Ground-state bootstrap of an anharmonic well in a magnetic field

A spinless particle of unit mass and charge moves in ℝ², with ħ = 1, in a uniform field B = 4 across the plane. H = ½(p − A)² + V, with A = ½B(−y, x) and
  V = x² + 0.1x⁴ − 0.5y² + y⁴ − 0.5x²y + 0.25x²y².
Bound the ground energy E₀ on both sides.

Bounds, including those on V and trial energies, are rounded outwards (lower ones down, upper ones up). Widths, growth factors and percentages come from the printed numbers, and keep two significant digits.

Expanded,
  H = 0.5p_x² + 0.5p_y² − 2xp_y + 2yp_x + 0.1x⁴ + 0.25x²y² + y⁴ − 0.5x²y + 3x² + 1.5y².
Means are averaged over the symmetry x → −x with complex conjugation. The equations of motion are
  i[H, x] = p_x + 2y
  i[H, y] = p_y − 2x
  i[H, p_x] = 2p_y − 0.4x³ − 0.5xy² + xy − 6x
  i[H, p_y] = −2p_x − 0.5x²y − 4y³ + 0.5x² − 3y
and stationarity gives
  O = x: ⟨p_x⟩ + 2⟨y⟩ = 0
  O = p_y: −2⟨p_x⟩ − 0.5⟨x²y⟩ − 4⟨y³⟩ + 0.5⟨x²⟩ − 3⟨y⟩ = 0
  O = xy: ⟨xp_y⟩ + ⟨yp_x⟩ − 2⟨x²⟩ + 2⟨y²⟩ = 0
  O = xp_x: ⟨p_x²⟩ + 2⟨xp_y⟩ + 2⟨yp_x⟩ − 0.4⟨x⁴⟩ − 0.5⟨x²y²⟩ + ⟨x²y⟩ − 6⟨x²⟩ = 0
  O = yp_y: ⟨p_y²⟩ − 2⟨xp_y⟩ − 2⟨yp_x⟩ − 0.5⟨x²y²⟩ − 4⟨y⁴⟩ + 0.5⟨x²y⟩ − 3⟨y²⟩ = 0
No operator lowers the ground energy, so ⟨O†[H, O]⟩ ≥ 0:
  O = x − iy: −⟨xp_y⟩ + ⟨yp_x⟩ + 2⟨x²⟩ + 2⟨y²⟩ + 1 ≥ 0
  O = p_x + ip_y: −2⟨p_x²⟩ − 2⟨p_y²⟩ + 0.4⟨x³p_y⟩ − 0.5⟨x²yp_x⟩ + 0.5⟨xy²p_y⟩ − 4⟨y³p_x⟩ + 0.5⟨x²p_x⟩ − ⟨xyp_y⟩ + 6⟨xp_y⟩ − 3⟨yp_x⟩ + 0.85⟨x²⟩ + 6.25⟨y²⟩ − 0.5⟨y⟩ + 4.5 ≥ 0
  O = p_x − ip_y: 2⟨p_x²⟩ + 2⟨p_y²⟩ − 0.4⟨x³p_y⟩ + 0.5⟨x²yp_x⟩ − 0.5⟨xy²p_y⟩ + 4⟨y³p_x⟩ − 0.5⟨x²p_x⟩ + ⟨xyp_y⟩ − 6⟨xp_y⟩ + 3⟨yp_x⟩ + 0.85⟨x²⟩ + 6.25⟨y²⟩ − 0.5⟨y⟩ + 4.5 ≥ 0
  O = p_x − ix: −⟨p_x²⟩ + 2⟨xp_y⟩ − 2⟨yp_x⟩ − 0.4⟨x⁴⟩ − 0.5⟨x²y²⟩ + ⟨x²y⟩ − 5.4⟨x²⟩ + 0.25⟨y²⟩ − 0.5⟨y⟩ + 3.5 ≥ 0
  O = p_y − iy: −⟨p_y²⟩ + 2⟨xp_y⟩ − 2⟨yp_x⟩ − 0.5⟨x²y²⟩ − 4⟨y⁴⟩ + 0.5⟨x²y⟩ + 0.25⟨x²⟩ + 3⟨y²⟩ + 2 ≥ 0
Products of x and p are Weyl-ordered.

The lowest Landau level and V ≥ −0.063, which a sum of squares proves, give E₀ ≥ 1.937. With mixed moments, H equals 2.02 + v†Gv, where the positive pivots of G's Gaussian elimination show that it is a sum of squares:
  v = (ip_y, p_x, y², x², y, ix, 1), G = [0.5, 0.4118, 0.0257, −0.1122, 1.167, −1, −0.0041; 0.4118, 0.5, 0, 0, 1, −1.256, 0; 0.0257, 0, 1, 0.125, 0, 0.0055, −0.6225; −0.1122, 0, 0.125, 0.1, −0.25, −0.0242, −0.08654; 1.167, 1, 0, −0.25, 2.745, −2.439, 0.0257; −1, −1.256, 0.0055, −0.0242, −2.439, 3.17308, −0.0009; −0.0041, 0, −0.6225, −0.08654, 0.0257, −0.0009, 0.403], pivots ≈ 0.50, 0.16, 1.0, 0.0012, 0.0034, 0.010, 0.015
So E₀ ≥ 2.02.

By themselves, squares O†O with O above weight 2 add nothing, since their leading terms can't cancel. They count in the rows that impose both ⟨O†O⟩ ≥ 0 and ⟨O†[H, O]⟩ ≥ 0. The weights are 1 for x and y and 2 for each momentum. The table has the least and greatest ⟨H⟩ that the constraints allow, for all O up to a weight, from exactly checked semidefinite duals. The width between them is relative to E₀ − min V ≈ 2.34.

constraints | free moments | lower | upper | width | seconds
squares only | 16 | 2.13 | none | — | 0.02
both, weight 2 | 13 | 2.13 | 2.50 | 0.16 | 0.05
both, weight 3 | 27 | 2.2763 | 2.290 | 0.0059 | 0.1
both, weight 4 | 43 | 2.2774740 | 2.277489 | 6.4×10⁻⁶ | 0.5
both, weight 5 | 70 | 2.27747591 | 2.27747593 | 8.5×10⁻⁹ | 2

A trial state with 46 oscillator states a mode gives E₀ ≤ 2.27747592. With constraints left out at weight 3, each bound's distance from the opposite end of the best interval, [2.27747591, 2.27747592], grows by the factor in brackets:

restriction | lower | upper
momenta appear in no product | 2.266 (×9.8) | 2.48 (×16)
no O above weight 2 mixes variables | 2.2707 (×5.8) | 2.302 (×2.0)
⟨O†[H, O]⟩ ≥ 0 only to weight 2, stationarity kept | 2.13 (×130) | 2.50 (×18)
⟨O†O⟩ only to weight 2 | 2.242 (×30) | 2.48 (×16)

With ⟨H⟩ at most the trial state's energy, the constraints bound other means, beside uncertified values.

mean of | certified at weight 3 | an optimum with squares only
L = xp_y − yp_x | [0.019, 0.031] | 0.14
x² + y² | [0.4205, 0.4259] | 0.51
y | [0.059, 0.075] | 0.025
x² − y² | [−0.0466, −0.0404] | −0.19
(x² + y²)² | [0.345, 0.357] | 0.27

The trial states (x + iy)ᵐ exp(−(x² + y²)/4v) have energies
  m = 0: 0.25/v + 4.5v + 3.55v² ≤ 2.292 at v = 0.2
  m = 1: 0.5/v − 2 + 9v + 10.65v² ≤ 2.726 at v = 0.2
At B = 0, weight 3 and a trial state put the ground energy in [1.2694, 1.2733], so the diamagnetic shift is in [1.00417, 1.00808]. Keeping the zero-field state adds B²⟨x² + y²⟩/8 ≈ 1.291, which is 28% above the shift's upper bound. In other fields, at weight 3:

B | E₀ | ⟨xp_y − yp_x⟩
2 | [1.566, 1.593] | [0.004, 0.033]
6 | [3.155, 3.167] | [0.038, 0.125]
8 | [4.096, 4.109] | [0.07, 0.24]